Temple and Schur bounds for Fe₅ as a square pyramid

All 5 sites are Fe³⁺ (s = 5/2). H = Σ J Sᵢ·Sⱼ over 8 bonds (model values, cm⁻¹):
J = 35 on 2–5, 3–5
J = 30 on 1–5, 4–5
J = 11 on 1–4
J = 10 on 1–2, 2–3, 3–4
Bound E(S), the lowest energy of total spin S, and find the ground state's spin.

Bounds are rounded outwards (lower ones down, upper ones up), and the squared elements w and the terms of Schur's sum are rounded up. Errors and differences come from the printed numbers.

With S(…) summing spins, H is H₀ = 10 S(1,3)·S(2,4) + 30 S(1,2,3,4)·S₅ plus V = S₁·S₄ + 5 S₂·S₅ + 5 S₃·S₅. If S(1,3), S(2,4) and S(1,2,3,4) have spins a, b and c, H₀ has Kambe's levels ε = −5 a(a+1) − 5 b(b+1) − 10 c(c+1) + 15 S(S+1) − 131.25. Piece by piece,
  5 S₅·S(2,3) ≥ −5×(5/2)×(5 + 1) = −75
  S₁·S₄ ≥ −(5/2)×(5/2 + 1) = −8.75
So V ≥ −75 − 8.75 = −83.75.

By Weyl, a sector's nth level is at least its nth ε − 83.75; ρ is this bound for n = 2. Its first Kambe state has ⟨H⟩ = η ≥ E, where each bond of V adds J × projection factors × the dot product of the groups it joins. V's squared elements w to other states follow from 6j symbols, and only nonzero ones are listed. Temple gives E ≥ η − Σw/(ρ − η) if η < ρ. The Schur complement gives E ≥ L if L < ρ and Σ w/(ε − 83.75 − L) ≤ η − L.

S = 9/2, 115 multiplets: (a, b, c) = (5, 5, 7) at ε = −620, (4, 5, 7) at −570, (5, 4, 7) at −570, (3, 5, 7) at −530, …
  η = −620 + 1×(1/2)×(1/2)×(−2) + 5×(1/4)×(−20) + 5×(1/4)×(−20) = −670.5, and ρ = −653.75.
  To (4, 5, 7) at −570: w = (7×1 + 5×5)²×3/28 < 109.8
  To (5, 4, 7) at −570: w = (7×1 + 5×5)²×3/28 < 109.8
  To (4, 4, 7) at −520: w < 0.3542
  To (4, 5, 6) at −430: w = 5²×2295/1456 < 39.41
  To (5, 4, 6) at −430: w = 5²×2295/1456 < 39.41
  Temple: E ≥ −670.5 − 298.7742/16.75 ≥ −688.34.
  Schur: L = −679.51 works, as 109.8/25.76 + 109.8/25.76 + 0.3542/75.76 + 39.41/165.76 + 39.41/165.76 ≤ 4.263 + 4.263 + 0.005 + 0.238 + 0.238 = 9.007 ≤ 9.01.

S = 11/2, 100 multiplets: (a, b, c) = (5, 5, 8) at ε = −615, (4, 5, 8) at −565, (5, 4, 8) at −565, (3, 5, 8) at −525, …
  η = −615 + 1×(1/2)×(1/2)×6 + 5×(1/4)×(−45/2) + 5×(1/4)×(−45/2) = −669.75, and ρ = −648.75.
  To (4, 5, 8) at −565: w = (8×1 + 5×5)²×19/256 < 80.83
  To (5, 4, 8) at −565: w = (8×1 + 5×5)²×19/256 < 80.83
  To (4, 4, 8) at −515: w < 0.132
  To (4, 5, 7) at −405: w = 5²×1463/768 < 47.63
  To (5, 4, 7) at −405: w = 5²×1463/768 < 47.63
  Temple: E ≥ −669.75 − 257.052/21 ≥ −682.00.
  Schur: L = −676.16 works, as 80.83/27.41 + 80.83/27.41 + 0.132/77.41 + 47.63/187.41 + 47.63/187.41 ≤ 2.949 + 2.949 + 0.002 + 0.255 + 0.255 = 6.41 ≤ 6.41.

S = 7/2, 120 multiplets: (a, b, c) = (5, 5, 6) at ε = −615, (4, 5, 6) at −565, (5, 4, 6) at −565, (3, 5, 6) at −525, …
  η = −615 + 1×(1/2)×(1/2)×(−9) + 5×(1/4)×(−35/2) + 5×(1/4)×(−35/2) = −661, and ρ = −648.75.
  To (4, 5, 6) at −565: w = (6×1 + 5×5)²×119/864 < 132.4
  To (5, 4, 6) at −565: w = (6×1 + 5×5)²×119/864 < 132.4
  To (4, 4, 6) at −515: w < 0.6297
  To (4, 5, 5) at −445: w = 5²×2975/2376 < 31.31
  To (5, 4, 5) at −445: w = 5²×2975/2376 < 31.31
  Temple: E ≥ −661 − 328.0497/12.25 ≥ −687.78.
  Schur: L = −672.57 works, as 132.4/23.82 + 132.4/23.82 + 0.6297/73.82 + 31.31/143.82 + 31.31/143.82 ≤ 5.559 + 5.559 + 0.009 + 0.218 + 0.218 = 11.563 ≤ 11.57.

S = 13/2, 79 multiplets: (a, b, c) = (5, 5, 9) at ε = −600, (4, 5, 9) at −550, (5, 4, 9) at −550, (5, 5, 8) at −420, …
  η = −600 + 1×(1/2)×(1/2)×15 + 5×(1/4)×(−25) + 5×(1/4)×(−25) = −658.75, and ρ = −633.75.
  To (4, 5, 9) at −550: w = (9×1 + 5×5)²×25/648 < 44.6
  To (5, 4, 9) at −550: w = (9×1 + 5×5)²×25/648 < 44.6
  To (4, 5, 8) at −370: w = 5²×6175/2754 < 56.06
  To (5, 4, 8) at −370: w = 5²×6175/2754 < 56.06
  Temple: E ≥ −658.75 − 201.32/25 ≥ −666.81.
  Schur: L = −662.41 works, as 44.6/28.66 + 44.6/28.66 + 56.06/208.66 + 56.06/208.66 ≤ 1.557 + 1.557 + 0.269 + 0.269 = 3.652 ≤ 3.66.

Diagonalization certifies −675.1121 ≤ E(9/2) ≤ −675.1120. Errors from that upper end, relative to η − E ≈ −670.5 + 675.112 = 4.612, with Schur and Ritz keeping the lowest Kambe states exactly:
  Weyl: ≥ −703.75 (621%)
  Temple: ≥ −688.34 (287%)
  1 state: ≥ −679.51 (95.4%), ≤ −670.5 (100%)
  3 states: ≥ −675.34 (4.9%), ≤ −674.52 (13%)
  5 states: ≥ −675.25 (3.0%), ≤ −674.66 (9.8%)
  11 states: ≥ −675.212 (2.2%), ≤ −674.73 (8.3%)
  16 states: ≥ −675.1126 (0.013%), ≤ −675.1096 (0.052%)
With the true second level, about −623.85, in place of ρ, Temple's formula would give −670.5 − 298.7742/46.65 ≈ −676.90, an error of 39%.

For other spins Weyl gives E(5/2) ≥ −683.75 from (5, 5, 5), E(3/2) ≥ −658.75 from (5, 5, 4), E(15/2) ≥ −658.75 from (5, 5, 10), and no less for the rest. Schur improves that to E(5/2) ≥ −655.47. That leaves S = 9/2 and 11/2 open. With every sector diagonalized, E(9/2) ≤ −675.112 and any other spin has E ≥ −673.288, so 9/2 is lowest, by at least 1.824 cm⁻¹.